A sum of squares for a Heisenberg magnet on a graph of eight sites and 13 bonds

Site i has spin sᵢ and spin vector Sᵢ (ħ = 1). Enclose the lowest eigenvalue E₀ of
  (a) H = 2S₁·S₂ + 4S₁·S₃ + 2S₂·S₃ + S₂·S₄ + 2S₃·S₄ + 2S₃·S₅ + 2S₄·S₅ + S₄·S₆ + 2S₄·S₇ + 2S₅·S₇ + 2S₆·S₇ + 2S₆·S₈ + 4S₇·S₈, with all spins 1/2
  (b) H = S₁·S₂ + S₁·S₃ + S₂·S₃ + S₂·S₄ + S₃·S₄ + S₃·S₅ + S₄·S₅ + S₄·S₆ + S₄·S₇ + S₅·S₇ + S₆·S₇ + S₆·S₈ + S₇·S₈, with all spins 1/2

Bounds are rounded outwards (lower ones down, upper ones up). Percentages come from the rounded numbers as printed.

(a) The aim is to write the energy as a constant plus squares A†A, whose means cannot be negative. Write [i j] for 4Sᵢ·Sⱼ. For spins ½, [i j]² = 3 − 2[i j] and [i j][j k] + [j k][i j] = 2[i k]. H is unchanged by the site permutation (1 8)(2 6)(3 7). Average the ground state over the group that this generates, and write ≃ between operators that then have equal means. Let K = 4H ≃ 4[1 2] + 8[1 3] + 4[2 3] + 2[2 4] + 4[3 4] + 4[3 5] + 2[4 5], and take
  A₁ = 2[4 7] + 2[5 7] − [6 7] − 2[6 8]
    A₁² = 39 − 8[4 7] + 8[4 5] − 4[4 6] − 8[4 7][6 8] − 8[5 7] − 4[5 6] − 8[5 7][6 8] − 2[6 7] + 4[7 8] − 8[6 8] ≃ 39 − 8[3 4] + 8[4 5] − 4[2 4] − 8[1 2][3 4] − 8[3 5] − 4[2 5] − 8[1 2][3 5] − 2[2 3] + 4[1 3] − 8[1 2]
  A₂ = [1 2] − 2[1 5] − [2 5] − [3 5]
    A₂² = 21 + 2[1 2] − 6[2 5] − 10[1 5] − 2[1 2][3 5] + 4[1 3] + 2[2 3] − 2[3 5]
  A₃ = 9 + [2 4] + [3 4] + 2[4 5] + 2[4 6] + [4 7]
    A₃² = 114 + 16[2 4] + 16[3 4] + 28[4 5] + 28[4 6] + 16[4 7] + 2[2 3] + 4[2 5] + 4[2 6] + 2[2 7] + 4[3 5] + 4[3 6] + 2[3 7] + 8[5 6] + 4[5 7] + 4[6 7] ≃ 114 + 44[2 4] + 32[3 4] + 28[4 5] + 6[2 3] + 12[2 5] + 4[2 6] + 6[2 7] + 8[3 5] + 2[3 7]
  A₄ = 20 + 2[1 2] + 6[1 3] + 2[2 3] + 2[3 4] + 3[3 5]
    A₄² = 571 + 96[1 2] + 176[1 3] + 96[2 3] + 72[3 4] + 102[3 5] + 8[1 2][3 4] + 12[1 2][3 5] + 24[1 4] + 36[1 5] + 8[2 4] + 12[2 5] + 12[4 5]
Let W = A₁² + 3A₂² + A₃² + A₄², and compare it with the energy term by term:
operator | coefficient in W | in 24K
[1 2] | −8 + 3·2 + 96 = 94 | 96
[1 3] | 4 + 3·4 + 176 = 192 | 192
[2 3] | −2 + 3·2 + 6 + 96 = 106 | 96
[2 4] | −4 + 44 + 8 = 48 | 48
[3 4] | −8 + 32 + 72 = 96 | 96
[3 5] | −8 + 3·(−2) + 8 + 102 = 96 | 96
[4 5] | 8 + 28 + 12 = 48 | 48
[1 2][3 4] | −8 + 8 = 0 | 0
[2 5] | −4 + 3·(−6) + 12 + 12 = 2 | 0
[1 2][3 5] | −8 + 3·(−2) + 12 = −2 | 0
[1 5] | 3·(−10) + 36 = 6 | 0
[2 6] | 4 | 0
[2 7] | 6 | 0
[3 7] | 2 | 0
[1 4] | 24 | 0
1 | 39 + 3·21 + 114 + 571 = 787 | 0
So 24K ≃ W − 787 + 2[1 2] − 10[2 3] − 2[2 5] + 2[1 2][3 5] − 6[1 5] − 4[2 6] − 6[2 7] − 2[3 7] − 24[1 4]. As ⟨W⟩ ≥ 0 and each bracket is −3 or 1, 4E₀ ≥ (−787 − 6 − 10 − 2 − 6 − 6 − 4 − 6 − 2 − 24)/24 = −853/24 ≥ −35.5417.

For an upper bound, take the state with
  S₂ + S₅ + S₆ (spin 3/2) and S₄ coupled to spin 1 up, with scalar product −5/4 and ⟨S₂ᶻ⟩ = ⟨S₅ᶻ⟩ = ⟨S₆ᶻ⟩ = 5/12, ⟨S₄ᶻ⟩ = −1/4
  the singlets S₁·S₃ = S₇·S₈ = −3/4
In a group of sites at its largest spin p, Sᵢ acts as sᵢ/p times the group's spin, and an inner bond gives sᵢsⱼ. The moments follow from a rule: if spins p and q are coupled to total spin S with Sᶻ = S, the first has the mean z component [S(S+1) + p(p+1) − q(q+1)]/(2S + 2). A bond between separate factors of the state gives ⟨Sᵢᶻ⟩⟨Sⱼᶻ⟩. This gives ⟨H⟩ = 4·(−3/4) − 5/12 + 2·(−5/12) − 5/12 + 4·(−3/4) = −23/3 ≤ −7.6666.

Hence −8.8855 ≤ E₀ ≤ −7.6666, a gap of 16% of the trial energy's depth below the spectrum's mean (at 0). Numerically (uncertified) E₀ ≈ −8.0119, so the lower bound has 72% of the slack.

(b) Average as before. Let K = 4H ≃ 2[1 2] + 2[1 3] + 2[2 3] + 2[2 4] + 2[3 4] + 2[3 5] + [4 5], and take
  A₁ = 4 + [3 5] + [5 7]
    A₁² = 22 + 6[3 5] + 6[5 7] + 2[3 7] ≃ 22 + 12[3 5] + 2[3 7]
  A₂ = [2 6] − [3 6] − [5 6] − [6 7]
    A₂² = 12 − 2[2 6] − 2[2 3] − 2[2 5] − 2[2 7] − 2[3 6] + 2[3 5] + 2[3 7] − 2[5 6] + 2[5 7] − 2[6 7] ≃ 12 − 2[2 6] − 4[2 3] − 4[2 5] − 4[2 7] + 4[3 5] + 2[3 7]
  A₃ = 5 + [2 4] + [3 4] + [4 5] + [4 6] + [4 7]
    A₃² = 40 + 8[2 4] + 8[3 4] + 8[4 5] + 8[4 6] + 8[4 7] + 2[2 3] + 2[2 5] + 2[2 6] + 2[2 7] + 2[3 5] + 2[3 6] + 2[3 7] + 2[5 6] + 2[5 7] + 2[6 7] ≃ 40 + 16[2 4] + 16[3 4] + 8[4 5] + 4[2 3] + 4[2 5] + 2[2 6] + 4[2 7] + 4[3 5] + 2[3 7]
  A₄ = 3 + [6 7] + [6 8] + [7 8]
    A₄² = 18 + 6[6 7] + 6[6 8] + 6[7 8] ≃ 18 + 6[2 3] + 6[1 2] + 6[1 3]
Let W = 2A₁² + 3A₂² + 3A₃² + 8A₄²:
operator | in W | in 24K
[1 2] | 8·6 = 48 | 48
[1 3] | 8·6 = 48 | 48
[2 3] | 3·(−4) + 3·4 + 8·6 = 48 | 48
[2 4] | 3·16 = 48 | 48
[3 4] | 3·16 = 48 | 48
[3 5] | 2·12 + 3·4 + 3·4 = 48 | 48
[4 5] | 3·8 = 24 | 24
[3 7] | 2·2 + 3·2 + 3·2 = 16 | 0
[2 6] | 3·(−2) + 3·2 = 0 | 0
[2 5] | 3·(−4) + 3·4 = 0 | 0
[2 7] | 3·(−4) + 3·4 = 0 | 0
1 | 2·22 + 3·12 + 3·40 + 8·18 = 344 | 0
So 24K ≃ W − 344 − 16[3 7]. Thus 4E₀ ≥ (−344 − 16)/24 = −15.

For an upper bound, take 3a + 3b − c + 2d, where a = (1,2)(3,4)(5,7)(6,8), b = (1,2)(3,5)(4,6)(7,8), c = (1,2)(3,7)(4,8)(5,6), d = (1,3)(2,4)(5,7)(6,8) are products of singlets (↑↓ − ↓↑)/√2. Between two of them, Sᵢ·Sⱼ is −3/4 or 3/4 times the overlap if their bonds link i to j in an odd or even number of steps, and otherwise 0. So
  ⟨a|H|a⟩ = (3/4)(−1 − 1 − 1 − 1) = −3
  ⟨a|b⟩ = 1/4, ⟨a|H|b⟩ = (3/16)(−1 − 1 − 1 + 1 − 1 − 1 − 1 + 1 − 1 − 1) = −9/8
  ⟨a|c⟩ = 1/4, ⟨a|H|c⟩ = (3/16)(−1 − 1 + 1 − 1 + 1 + 1 − 1 + 1 − 1 − 1) = −3/8
  ⟨a|d⟩ = 1/2, ⟨a|H|d⟩ = (3/8)(−1 − 1 + 1 − 1 − 1 − 1 − 1) = −15/8
  ⟨b|H|b⟩ = (3/4)(−1 − 1 − 1 − 1) = −3
  ⟨b|c⟩ = 1/4, ⟨b|H|c⟩ = (3/16)(−1 − 1 − 1 + 1 − 1 + 1 + 1 − 1 + 1 − 1) = −3/8
  ⟨b|d⟩ = 1/8, ⟨b|H|d⟩ = (3/32)(−1 − 1 + 1 − 1 − 1 − 1 + 1 − 1 − 1 − 1 + 1 − 1 − 1) = −21/32
  ⟨c|H|c⟩ = (3/4)(−1) = −3/4
  ⟨c|d⟩ = 1/8, ⟨c|H|d⟩ = (3/32)(−1 − 1 + 1 − 1 − 1 + 1 − 1 + 1 + 1 − 1 + 1 − 1 − 1) = −9/32
  ⟨d|H|d⟩ = (3/4)(−1 − 1 − 1 − 1) = −3
and ⟨H⟩ = [9·(−3) + 18·(−9/8) − 6·(−3/8) + 12·(−15/8) + 9·(−3) − 6·(−3/8) + 12·(−21/32) − 3/4 − 4·(−9/32) + 4·(−3)]/[9 + 18·(1/4) − 6·(1/4) + 12·(1/2) + 9 − 6·(1/4) + 12·(1/8) + 1 − 4·(1/8) + 4] = −149/42 ≤ −3.5476.

Hence −3.75 ≤ E₀ ≤ −3.5476, a gap of 5.7% of the trial energy's depth below the spectrum's mean (at 0). Numerically E₀ ≈ −3.6216, so the lower bound has 63% of the slack.